Ground-state energy of soft matter in the plane with the double-Gaussian potential exp(−3r²) − 0.5 exp(−6r²)

Identical classical particles lie in the plane at mean density 1, with the pair energy v(r) = exp(−3r²) − 0.5 exp(−6r²). They may coincide. Bound e₀, the infimum of the energy per particle e over all periodic configurations, with any cell and any number of particles in it.

Bounds are rounded outwards (lower ones down, upper ones up). Unless stated otherwise, gaps come from the printed bounds.

Poisson summation gives, for any smooth and rapidly falling radial h,
e = [ĥ(0) − h(0)]/2 + ½ Σ n (v − h)(r) + ½ Σ m ĥ(k),
where n is the mean number of partners at distance r, m ≥ 0 is the Bragg intensity at |k| > 0 (1 for each reciprocal vector of a lattice), and transforms use exp(−2πik·x). The first term is Cohn and Kumar's bound if h ≤ v and ĥ ≥ 0. Numerically v̂(0) = 0.7854, and v̂ dips to −0.016 at k = 1.13, so h = v isn't allowed. The triangular crystal has its first Bragg shell at 1.075, and putting that at the dip would take (1.075/1.13)² = 0.91 particles per site.

The best trial crystal from a wider scan, and four of its rivals, with each pair on a site costing v(0) = 0.5. Both v and e use the unrounded r, and e covers all shells, with the tail bounded.
crystal | per site | first three r (n) on other sites | v(r) | e, at most
triangular | 1 | 1.075 (6), 1.861 (6), 2.149 (6) | 0.0308, 3.07×10⁻⁵, 9.60×10⁻⁷ | 0.09252858146
square | 1 | 1 (4), 1.414 (4), 2 (4) | 0.0485, 0.00248, 6.14×10⁻⁶ | 0.10207
kagome | 1 | 0.931 (4), 1.612 (4), 1.861 (6) | 0.0716, 0.000412, 3.07×10⁻⁵ | 0.1443
triangular | 2 | 1.52 (12), 2.632 (12), 3.039 (12) | 0.000979, 9.4×10⁻¹⁰, <10⁻¹² | 0.256
square | 2 | 1.414 (8), 2 (8), 2.828 (8) | 0.00248, 6.14×10⁻⁶, 3.8×10⁻¹¹ | 0.260

A certificate of degree 3. With x = πr² and y = πk², the transform takes x, x², x³ times e⁻ˣ to 1 − y, 2 − 4y + y², 6 − 18y + 9y² − y³ times e⁻ʸ. So
h = (0.4503 + 0.1276x + 0.06949x² − 0.01401x³) e⁻ˣ has
ĥ = (0.63282 − 0.15338y − 0.0566y² + 0.01401y³) e⁻ʸ.
Interval arithmetic proves h ≤ v and ĥ ≥ 0. It's nearly tight at r = 1.08 (v = 0.02976, h = 0.02976) and k = 1.08 (ĥ = 3.1×10⁻⁶). With ĥ(0) = 0.63282 it gives e₀ ≥ 0.0912.

Higher degrees, verified in the same way, with the best of five widths. Gaps are relative to the upper bound. The shells (uncertified) are the first with a weight over 0.001 in the relaxed optimum, the cheapest n, m ≥ 0 that obey Poisson's formula to that degree. No configuration need have them.
degree | x/πr² | r (n) | k (m) | lower bound | gap | seconds (for that width)
3 | 1 | 1.084 (6.26) | 1.083 (6.26) | 0.09127 | 1.4% | 0.04
7 | 1 | 1.075 (6.03), 1.92 (9.31) | 1.076 (6.03), 1.92 (9.31) | 0.092407 | 0.13% | 0.07
15 | 1 | 1.075 (6), 1.862 (6.07), 2.153 (5.97) | 1.075 (6), 1.862 (6.07) | 0.09252687 | 0.0018% | 0.1
27 | 1 | 1.075 (6), 1.861 (6), 2.149 (6) | 1.075 (6), 1.861 (6) | 0.09252858120 | 2.8×10⁻⁷% | 0.3
So 0.09252858120 ≤ e₀ ≤ 0.09252858146.

The gap, from unrounded values, shell by shell in the best trial state:
shell | n or m | share of gap
r = 1.075 | 6 | 6.2%
r = 1.861 | 6 | 4.5%
r = 2.149 | 6 | 4.2%
k = 1.075 | 6 | 2.3%
k = 1.861 | 6 | 4.5%
k = 2.149 | 6 | 4.2%
Farther shells supply 74.1%.

The last h also proves e₀ ≥ 0.316104190653ρ − 0.223575609453 at every density ρ.